A sum of squares for two coupled anharmonic coordinates

(a) A particle in two dimensions has H = −∇² + V with V = y⁴ + x²/2 + xy/4 (ħ²/2m = 1). E₀ is its lowest energy. Enclose E₀ between a sum of squares and a Gaussian.
(b) As in (a), with V = 9y⁴ + x²/2 + xy/4.

Bounds are rounded outwards (lower ones down, upper ones up). Gaps and percentages come from the rounded numbers as printed.

(a) For any real vector field W, H = ΣAᵢ†Aᵢ + U with Aᵢ = ∂ᵢ + Wᵢ and U = V + div W − |W|². So E₀ ≥ min U.

W = (2x/3, 2y/3) has div W = 4/3 and |W|² = 4x²/9 + 4y²/9, so
  U = y⁴ + x²/18 + xy/4 − 4y²/9 + 4/3
    = (y² − 7/18)² + (1/18)(x + 9y/4)² + 5y²/96 + 383/324
and E₀ ≥ 383/324 > 1.182.

W = (2x/3, y) has div W = 5/3 and |W|² = 4x²/9 + y², so
  U = y⁴ + x²/18 + xy/4 − y² + 5/3
    = (y² − 2/3)² + (1/18)(x + 9y/4)² + 5y²/96 + 11/9
and E₀ ≥ 11/9 > 1.222.

W = (11x/16 + 3y/40, 3x/40 + y) has div W = 27/16 and |W|² = 3061x²/6400 + 81xy/320 + 1609y²/1600, so
  U = y⁴ + 139x²/6400 − xy/320 − 1609y²/1600 + 27/16
    = (y² − 65/128)² + (139/6400)(x − 10y/139)² + 2199y²/222400 + 23423/16384
and E₀ ≥ 23423/16384 > 1.429.

Upper bound. Let ψ² be Gaussian with covariance C = [[α, κ], [κ, β]] and mean 0, so that its kinetic energy is tr C⁻¹/4. Here ⟨V⟩ = 3β² + α/2 + κ/4. With α = 2/3, β = 1/3 and κ = 0, E₀ ≤ (3/8 + 3/4) + (1/3 + 1/3) = 43/24 < 1.792.

So 1.429 ≤ E₀ ≤ 1.792, a gap of 21% of the zero-point energy (1.76). Numerically (uncertified) E₀ ≈ 1.7636. On the same scale the lower bounds 1.182, 1.222 and 1.429 miss it by 33%, 31% and 19%, and the upper by 1.6%.

(b) W = (2x/3, 2y/3) has div W = 4/3 and |W|² = 4x²/9 + 4y²/9, so
  U = 9y⁴ + x²/18 + xy/4 − 4y²/9 + 4/3
    = 9(y² − 13/162)² + (1/18)(x + 9y/4)² + 23y²/32 + 3719/2916
and E₀ ≥ 3719/2916 > 1.27.

W = (2x/3, 2y) has div W = 8/3 and |W|² = 4x²/9 + 4y², so
  U = 9y⁴ + x²/18 + xy/4 − 4y² + 8/3
    = 9(y² − 1/4)² + (1/18)(x + 9y/4)² + 7y²/32 + 101/48
and E₀ ≥ 101/48 > 2.10.

W = (2x/3 + y/20, x/20 + 2y) has div W = 8/3 and |W|² = 1609x²/3600 + 4xy/15 + 1601y²/400, so
  U = 9y⁴ + 191x²/3600 − xy/60 − 1601y²/400 + 8/3
    = 9(y² − 107/480)² + (191/3600)(x − 30y/191)² + 83y²/9550 + 170453/76800
and E₀ ≥ 170453/76800 > 2.21.

Upper bound. Here ⟨V⟩ = 27β² + α/2 + κ/4. With α = 2/3, β = 1/6 and κ = 0, E₀ ≤ (3/8 + 3/2) + (3/4 + 1/3) = 71/24 < 2.96.

So 2.21 ≤ E₀ ≤ 2.96, a gap of 26% of the zero-point energy (2.91). Numerically (uncertified) E₀ ≈ 2.912. On the same scale the lower bounds 1.27, 2.10 and 2.21 miss it by 56%, 28% and 24%, and the upper by 1.6%.